14 s and d bosons between the U(5) and O(6) limits: the lowest L = 0 level

In the interacting boson model of a nucleus, 14 bosons occupy one s and five d states. With n_d the number of d bosons, d̃_m = (−1)^m d_(−m) and T_k = [d† × d̃] coupled to rank k,
H = 50 n_d − Q·Q − n_d², Q = d†s + s†d̃,
in units of the quadrupole strength. Bound E, the lowest energy with angular momentum L = 0.

After allowing for any numerical error, bounds are rounded outwards (lower ones down, upper ones up), and gaps come from the printed numbers. In the pair matrices, diagonal elements are rounded down, and the others away from zero.

Q is a generator of O(6), and Q·Q = σ(σ + 4) − τ(τ + 3) in the labels of O(6) and O(5). So at L = 0, H = f − σ(σ + 4), with f = 50 n_d − n_d² + τ(τ + 3), and E is at least the sum of the parts' minima. This L allows τ = 0, 3, 6, 9, 12 with n_d = τ, τ + 2, …, and f is least at n_d = 0, τ = 0. With σ ≤ 14, E ≥ 0 − 252 ≥ −252.00. The two parts both conserve τ, and together are tridiagonal in n_d, since σ(σ + 4) = 14·18 − P†P with P = d̃·d̃ − s². At τ = 0 the diagonal is (−70, −14, 50, 122, 202, 290, 386, 490) and the off-diagonal −(√1820, √3696, √4860, √4928, √3900, √2160, √476), with no eigenvalue below −101.23. Next, τ = 3 has none below −14.69, τ = 6 none below 100.60 and τ = 9 none below 235.64, nor does the remaining τ. So E ≥ −101.23, which is sharp up to rounding, as these matrices are all of H.

H is also a sum over 91 pairs, once one-body terms are shared among 13 partners. On the pair states (s², d²) of spin 0, (sd, d²) of spin 2 and d² of spin 4, the pair Hamiltonian, rounded so that its lowest eigenvalues can only fall, is [−0.7693, −4.4722; −4.4722, 5.3846], [1.3076, 0; 0, 5.3846] and 5.3846, with lowest eigenvalues ≥ −3.1209, 1.3076 and 5.3846. So E ≥ 91·(−3.1209) ≥ −284.01. Fixing ⟨L·L⟩ = 0 gives −180.25. That optimum is no state, since its unrounded moments give ⟨|d†s − s†d̃|²⟩ ≈ −127 and ⟨T₃·T₃⟩ ≈ −12.

Squares of one-body operators can't be negative, so they can be subtracted from H first, as can any multiple of L·L, which vanishes in this sector. The best choice, rounded, is O₁†·O₁ + 4.822 T₃·T₃ + 0.4822 L·L, with O₁ = −0.461 d†s + 1.137 s†d̃. The pair matrices become [−0.9328, −2.1281; −2.1281, 22.99], [−1.1207, 0; 0, −1.12] and −1.12, with lowest eigenvalues ≥ −1.1207, −1.1207 and −1.12. So E ≥ 91·(−1.1207) ≥ −101.99. Unrounded, the bound is −101.97. Reoptimized, it falls to −138.88 without the squares of rank 2 and −103.50 without T₃·T₃, while any other one kind can be left out to these digits.

The lowest L = 0 states of the three symmetry limits, and diagonalization (588 states), give upper bounds. The relaxations' moments are uncertified.
source | bound on E | ⟨n_d⟩ | ⟨n_d²⟩ | ⟨Q·Q⟩
U(5) vibrator | ≤ −69.99 | 0 | 0 | 70.00
O(6) γ-soft rotor | ≤ 10.61 | 6.07 | 40.73 | 252.00
SU(3) rotor | ≤ 153.98 | 8.99 | 84.12 | 211.29
diagonalization | ≤ −101.22 | 0.99 | 2.77 | 147.71
with squares (40 ms) | ≥ −101.97 | 1.04 | 3.00 | 150.84
pairs and L·L (20 ms) | ≥ −180.25 | 1.98 | 27.69 | 251.44
So −101.23 ≤ E ≤ −101.22, with the lower bound from the tridiagonal matrices. Relative to the quadrupole energy 147.71, the gaps are 102% for the separate Casimirs, 54% for pairs with ⟨L·L⟩ fixed and 0.51% with squares.

Two lower bounds and the upper bound, for even L up to 8:
L | tridiagonal | with squares | E ≤
0 | −101.23 | −101.97 | −101.22
2 | −76.48 | −99.08 | −76.47
4 | −47.39 | −89.43 | −47.38
6 | −14.69 | −73.95 | −14.68
8 | 21.12 | −52.84 | 21.13
E(2) − E(0) lies between 24.74 and 24.76, and the ratio [E(4) − E(0)]/[E(2) − E(0)] between 2.17 and 2.18, which excludes a harmonic vibrator's 2 and a rigid rotor's 10/3.